Onsager's lower bound for Se¹⁹⁺

Se¹⁹⁺ (phosphorus-like selenium) has 15 electrons and a fixed nucleus, with H = Σᵢ(−½∇ᵢ² − 34/rᵢ) + W (continuum, nonrelativistic, atomic units), where W sums 1/rᵢⱼ over 105 pairs. Bound its lowest energy E by replacing W with a one-electron potential.

Bounds are rounded outwards (lower ones down, upper ones up). Gaps and percentages come from the printed numbers.

The Hartree–Fock determinant [Ne] 3s² 3p³ ⁴S° gives E ≤ −2194.9. Its repulsion, 401.3, is a spherical Hartree energy of 464.0 less X = 62.7 for exchange and self-interaction. Dropping W leaves hydrogenic shells with 2, 8 and 5 electrons, so E ≥ −34²(2/2 + 8/8 + 5/18) ≥ −2633.2.

Smear each electron into a unit cloud ∝ exp(−|x − xᵢ|²/s²). By Newton's theorem two clouds repel by at most 1/rᵢⱼ, and the 15 clouds minus any screening charge σ have positive Coulomb energy, a square that we drop. If σ is a sum of Gaussians with charges q and radii a,

W ≥ Σᵢu(rᵢ) − D,  u(r) = Σq erf(r/√(a² + s²))/r − 1/(√(2π)s),  D = ΣΣqq′/√(π(a² + a′²)).

The electrons are now independent, so E is at least the sum of the 15 lowest levels of −½∇² − 34/r + u, less D. One Gaussian, with q = 13, a = 0.17 and s = 0.077, makes u = 13 erf(r/√0.034829)/r − 1/(0.077√(2π)) and D = 13²/(0.17√(2π)) ≤ 396.60. Sturm counts bound the levels from below, per electron: 1s² −506.45, 2s² −90.65, 2p⁶ −86.27, 3s² −36.61, 3p³ −34.77, so E ≥ −1889.35 − 396.60 ≥ −2286.0.

Mean radii run from 0.045 to 0.50, so let each electron take, at each r, the allowed s that makes u largest. Each row refits the parameters (the first four rows start from the later ones), and its gap is measured from −2194.9.

Gaussians in σ | total charge | allowed widths | E ≥ | gap | gap/X | seconds
1 | 13 | 0.077 | −2286.0 | 91.1 | 1.45 | 0.4
4 | 14.99 | 0.073 | −2278.0 | 83.1 | 1.33 | 0.4
3 | 15.1 | 0.054, 0.14 | −2260.3 | 65.4 | 1.04 | 0.4
3 | 15 | 0.042, 0.078, 0.19 | −2254.5 | 59.6 | 0.951 | 0.5
1 | 12.4 | all | −2264.7 | 69.8 | 1.11 | 0.3
2 | 14.4 | all | −2251.1 | 56.2 | 0.896 | 0.3
3 | 15 | all | −2249.5 | 54.6 | 0.871 | 0.9
4 | 15 | all | −2249.4 | 54.5 | 0.869 | 0.9

Of the first row's gap, more Gaussians alone remove 8.8%, free widths alone 23%, and both 40%.

With the single width 0.073, (q, a) = (0.89, 0.072), (3.5, 0.12), (4.2, 0.16), (6.4, 0.4) gives D ≤ 408.79 and, per electron, the lower bounds 1s² −503.48, 2s² −90.38, 2p⁶ −85.78, 3s² −34.44, 3p³ −32.63, so E ≥ −1869.17 − 408.79 ≥ −2278.0.

The last row's (q, a) = (1.5, 0.042), (3.8, 0.11), (4.6, 0.2), (5.1, 0.47) gives D ≤ 432.59 (the unrounded sum of self-energies near 21.4, 52.4, 42.2, 22.1 and cross terms near 54.6, 38.1, 18.3, 86.4, 45.3, 51.8). At a few radii, with one term for each Gaussian and the smeared electron's self-energy last, adding the terms as rounded:

r | best s | u(r) | screened charge 34 − ru
0.02 | 0.031 | 31 + 37 + 26 + 12 − 13 = 93 | 32.1
0.05 | 0.038 | 23.6 + 34.7 + 25.0 + 12.2 − 10.5 = 85.0 | 29.8
0.1 | 0.055 | 14.4 + 28.5 + 23.2 + 12.0 − 7.3 = 70.8 | 26.9
0.2 | 0.093 | 7.5 + 18.1 + 18.4 + 11.3 − 4.3 = 51.0 | 23.8
0.5 | 0.23 | 2.99 + 7.56 + 9.01 + 8.40 − 1.73 = 26.23 | 20.9
1 | 0.48 | 1.49 + 3.78 + 4.57 + 4.92 − 0.83 = 13.93 | 20.1

Its lowest levels, beside those of the bare nucleus:

subshell | electrons | −34²/2n² | level ≥ | running sum
1s | 2 | −578 | −491.67 | −983.34
2s | 2 | −145 | −88.89 | −1161.12
2p | 6 | −145 | −83.80 | −1663.92
3s | 2 | −64.2 | −31.64 | −1727.20
3p | 3 | −64.2 | −29.85 | −1816.75

So E ≥ −1816.75 − 432.59 ≥ −2249.4, and the gap of 54.5 is 2.5% of the upper bound's size and 14% of the repulsion. Deleting each Gaussian in turn, without refitting, costs 19, 55, 44 and 22.

Evaluating each step in the determinant splits the gap (uncertified):

source | first row | last row
smearing | 44.3 | 24.8
square: clouds about their mean | 37.5 | 29.0
square: that mean minus σ | 7.7 | 0.1
the rest: orbital relaxation, mesh and rounding | 1.6 | 0.6

The hole energy, u minus the potential of σ, stands in for exchange. Per electron:

orbital | ⟨r⟩ | s there | exchange | hole energy | ratio
1s | 0.045 | 0.037 | −11.5 | −17.4 | 1.5
2s | 0.20 | 0.093 | −4.12 | −7.22 | 1.8
2p | 0.17 | 0.081 | −3.98 | −8.12 | 2.0
3s | 0.50 | 0.23 | −1.46 | −3.06 | 2.1
3p | 0.49 | 0.22 | −1.54 | −3.21 | 2.1

Summed over the determinant's electrons, hole energies overshoot exchange by 12, 31 and 8.2 in shells n = 1, 2 and 3. The gap is 1.9 times the 3p orbital's binding energy, 29.1.